Orientation of HCdF in 30 kV/cm and 80 GW/cm²

Treat HCdF as a rigid linear rotor with B = 7.735 GHz. A static field of 30 kV/cm acts on its dipole of 2.72 D, and a nonresonant laser of 80 GW/cm², polarized along that field, acts on its polarizability anisotropy of 2 Å³ (B3LYP/def2-TZVPPD). The coupling is 0.5034 GHz per D·kV/cm and 0.3163 GHz per Å³·GW/cm². In units of B, rounded, with constants dropped and nuclear spin ignored,

H = J² − 5.31 cos θ − 6.54 cos²θ,

where θ is the angle between axis and field. The angular momentum J has projection M = 1 on the field. Bound the lowest energy E in this sector, and its ⟨cos θ⟩. All claims are about this model, not about experiment.

Bounds, including derived ones and the tabulated min U and max U, are rounded outwards (lower ones down, upper ones up). Slacks come from the printed numbers.

Put c = cos θ and write the state's θ dependence as (1 − c²)^(1/2)f(c). Then H takes f to −(1 − c²)f″ + 4cf′ + (2 − 5.31c − 6.54c²)f. Dropping the derivatives gives E ≥ −9.85, from c = 1. The field-free state f = 1 has ⟨c⟩ = 0 and ⟨c²⟩ = 0.2, so E ≤ 0.692.

For f = exp(∫W dc) the local energy is

U = 2 − 5.31c − 6.54c² + 4cW − (1 − c²)(W′ + W²),

and Barta's inequalities put E between its least and greatest values on [−1, 1]. The least is concave in W, so finding a good polynomial W is a convex problem.

W = 1.3 gives U = 0.31 − 0.11c − 4.85c², with minima −4.43 at c = −1 and −4.65 at c = 1.

W = 1.42 + 0.78c gives U = −0.7964 − 1.8452c − 1.232c² + 2.2152c³ + 0.6084c⁴, with minima −1.790 at c = −1 and −1.799 at c = 0.65.

W = 1.6215 + 0.7463c − 0.294c² gives U ≈ −1.37556 − 0.65625c + 0.21724c² + 1.09508c³ − 0.48291c⁴ − 0.43882c⁵ + 0.08644c⁶, with minima −1.5548 at c = −1, −1.5552 at c = 0.49 and −1.5548 at c = 1.

In the table, Ritz's upper bound uses a polynomial f of one degree more than W. Degree 25 gives E ≤ −1.51074156, which is 2.20 below the field-free state's energy. Slack is the distance from min U up to that bound, relative to 2.20. The moments are those of the dual optimum, an uncertified distribution on the lowest points of U.

degree of W | min U | slack | max U | Ritz | ⟨c⟩ | ⟨c²⟩ | time
0 | −4.7 | 145% | 0.4 | −0.74 | 0.000 | 1.000 | 30 ms
1 | −1.80 | 13% | −0.3 | −1.37 | 0.514 | 0.466 | 40 ms
2 | −1.556 | 2.1% | −1.14 | −1.495 | 0.558 | 0.417 | 70 ms
3 | −1.5130 | 0.10% | −1.428 | −1.5096 | 0.561 | 0.409 | 80 ms
5 | −1.51105 | 0.014% | −1.21 | −1.5107398 | 0.560 | 0.409 | 100 ms
7 | −1.5107508 | 0.00042% | −1.5071 | −1.51074156 | 0.560 | 0.409 | 200 ms

The state of degree 25 has ⟨c⟩ = 0.560 and ⟨c²⟩ = 0.409. Altogether −1.5107508 ≤ E ≤ −1.51074156, or about −11.69 GHz for HCdF. Ritz's bound is at least as close as Barta's in every row. The constant W = 5.31/4 would make U flat, and the bound exact, if the cos²θ coupling were W² ≈ 1.76 in place of 6.54.

E is concave in the coupling x = 5.31 of cos θ, with slope −⟨cos θ⟩. Lower bounds on either side (each from its own W), with the Ritz bound at x (rounded up), therefore enclose the slope. W of degree 0 gives E ≥ −4.7 at x = −4.69 and E ≥ −8.2 at 15.31, so (−4.7 + 1.5)/10 ≤ ⟨cos θ⟩ ≤ (−1.5 + 8.2)/10, or −0.32 ≤ ⟨cos θ⟩ ≤ 0.67. W of degree 1 gives E ≥ −0.39 at x = 2.31 and E ≥ −3.43 at 8.31, so (−0.39 + 1.51)/3 ≤ ⟨cos θ⟩ ≤ (−1.51 + 3.43)/3, or 0.37 ≤ ⟨cos θ⟩ ≤ 0.64. W of degree 7 gives E ≥ −1.493967 at x = 5.28 and E ≥ −1.527565 at 5.34, so (−1.493967 + 1.510741)/0.03 ≤ ⟨cos θ⟩ ≤ (−1.510741 + 1.527565)/0.03, or 0.5591 ≤ ⟨cos θ⟩ ≤ 0.5608. The mean dipole of HCdF along the field is between 1.5207 and 1.5254 D.

Gaps and ratios use the printed bounds unless stated. Intermediate decimals and uncertified values are each rounded from full precision. The final lower bound is the table's at degree 7.